A correlation in the Ising model with couplings of both signs on the hyperoctagon lattice with two types of bond

The infinite hyperoctagon lattice has sites A, B, C and D in each cell (x,y,z). With a bare letter meaning cell 0, the bonds of type 1 are the translates of A–B, A–C(1,0,0) and A–D(0,0,−1); those of type 2 are the translates of B–C, B–D and C–D(0,1,0). Each site has a spin + or −, and δᵢⱼ is 1 for equal spins and 0 otherwise. The Boltzmann weight has a factor (1/4)^δᵢⱼ for each bond of type 1 and (3/2)^δᵢⱼ for each bond of type 2. Up to a shift of the energy's zero, that is H = −ΣJσᵢσⱼ with βJ₁ = −0.693 and βJ₂ = 0.203. Bound ⟨δᵢⱼ⟩ on sites A and C(1,0,0), averaged over the lattice's symmetries, in any periodic Gibbs state.

Bounds are rounded outwards (lower ones down, upper ones up), and the gaps between them come from the printed numbers.

Averaging over lattice symmetries and reversing all spins keeps a state Gibbs. In a Gibbs state any finite set of free sites has Boltzmann probabilities given its boundary (the Dobrushin–Lanford–Ruelle equations), but the boundary's distribution is unknown. So any quantity's average lies between its least and greatest conditional mean, and terms that average to zero by symmetry may be added to it first. The tables give these conditional means, with one boundary state for each distinct row of means, and in each ⟨X⟩ is the wanted average.

Let site 0 = B be free, with the boundary 1 = A, 2 = C, 3 = D. Take X = δ₀₁.
boundary | odds +:− | X
+++ | 9:16 | 9/25
++− | 1:4 | 1/5
+−− | 1:9 | 1/10
X is least at +−−, so ⟨X⟩ ≥ 1/10. X is greatest at +++, so ⟨X⟩ ≤ 9/25.

Let sites 0 = A and 1 = B be free, with the boundary 2 = C(1,0,0), 3 = D(0,0,−1), 4 = C, 5 = D. Take X = δ₀₁ and Y = (δ₀₂ + δ₀₃)/2. By symmetry ⟨X⟩ = ⟨Y⟩.
boundary | odds ++:+−:−+:−− | X | Y | X + (5/21)(X − Y) | X − (1/4)(X − Y)
++++ | 9:16:576:64 | 73/665 | 5/133 | 591/4655 | 0.092
+++− | 1:4:64:16 | 1/5 | 1/17 | 0.234 | 0.165
++−− | 1:9:64:36 | 37/110 | 1/11 | 0.395 | 11/40
+−++ | 9:16:36:4 | 1/5 | 1/2 | 0.129 | 11/40
X + (5/21)(X − Y) is least at ++++, so ⟨X⟩ ≥ 591/4655. X − (1/4)(X − Y) is greatest at ++−− and +−++, so ⟨X⟩ ≤ 11/40.

Let sites 0 = A, 1 = B and 2 = C(1,0,0) be free, with the boundary 3 = D(0,0,−1), 4 = C, 5 = D, 6 = B(1,0,0), 7 = D(1,1,0). Take X = (δ₀₁ + δ₀₂)/2 and Y = δ₀₃. By symmetry ⟨X⟩ = ⟨Y⟩.
boundary | X | Y | X + (4/5)(X − Y) | X + (1/5)(X − Y)
+++++ | 173/1405 | 25/281 | 1057/7025 | 0.130
++++− | 31/185 | 5/37 | 0.194 | 0.174
+++−− | 23/100 | 1/5 | 0.254 | 59/250
++−+− | 1/5 | 1/5 | 0.200 | 0.200
++−−− | 17/70 | 2/7 | 0.209 | 0.234
+−−−− | 53/205 | 16/41 | 0.153 | 0.232
X + (4/5)(X − Y) is least at +++++, so ⟨X⟩ ≥ 1057/7025. X + (1/5)(X − Y) is greatest at +++−−, so ⟨X⟩ ≤ 59/250.

Using every such identity gives a linear program for the boundary states' probabilities. Each row below adds one set of free sites, which replaces any that it contains. Gaps are relative to |⟨δᵢⱼ⟩ − 1/2|, the distance from random states, which is 0.302 at the last row's midpoint.
region added | unknowns | ⟨δᵢⱼ⟩ ≥ | ⟨δᵢⱼ⟩ ≤ | gap | time
each single site | 5 | 0.100 | 0.360 | 86% | <0.01 s
A, B | 6 | 0.127 | 0.275 | 49% | <0.01 s
B, C | 12 | 0.127 | 0.275 | 49% | <0.01 s
A, B, C(1,0,0) | 16 | 0.159 | 0.232 | 24% | 0.01 s
A, B, C | 26 | 0.163 | 0.229 | 22% | 0.02 s
D(0,0,−1), A, B, C(1,0,0) | 26 | 0.163 | 0.221 | 19% | 0.02 s
A, B, A(1,0,0), B(1,0,0), C(1,0,0) | 74 | 0.170 | 0.219 | 16% | 0.04 s
A, B, A(1,0,0), B(1,0,0), C(1,0,0), C(2,0,0) | 82 | 0.174 | 0.218 | 15% | 0.04 s
A, B, D, C(1,0,0), A(0,0,1), B(0,0,1), C(1,0,1) | 328 | 0.190 | 0.207 | 5.6% | 0.9 s
D(0,0,−1), A, B, D, C(1,0,0), A(0,0,1), B(0,0,1), C(1,0,1) | 272 | 0.191 | 0.205 | 4.6% | 0.9 s

In row 8, the range is [0.136, 0.266] from one region and its own symmetries alone, the same with identities between single sites and [0.174, 0.218] with those between pairs. With the weight (1/4)^(δᵢⱼ) changed to w^(δᵢⱼ), row 8 gives [0.068, 0.105] at w = 1/10, [0.116, 0.160] at w = 1/6, [0.267, 0.300] at w = 2/5 and [0.364, 0.384] at w = 3/5.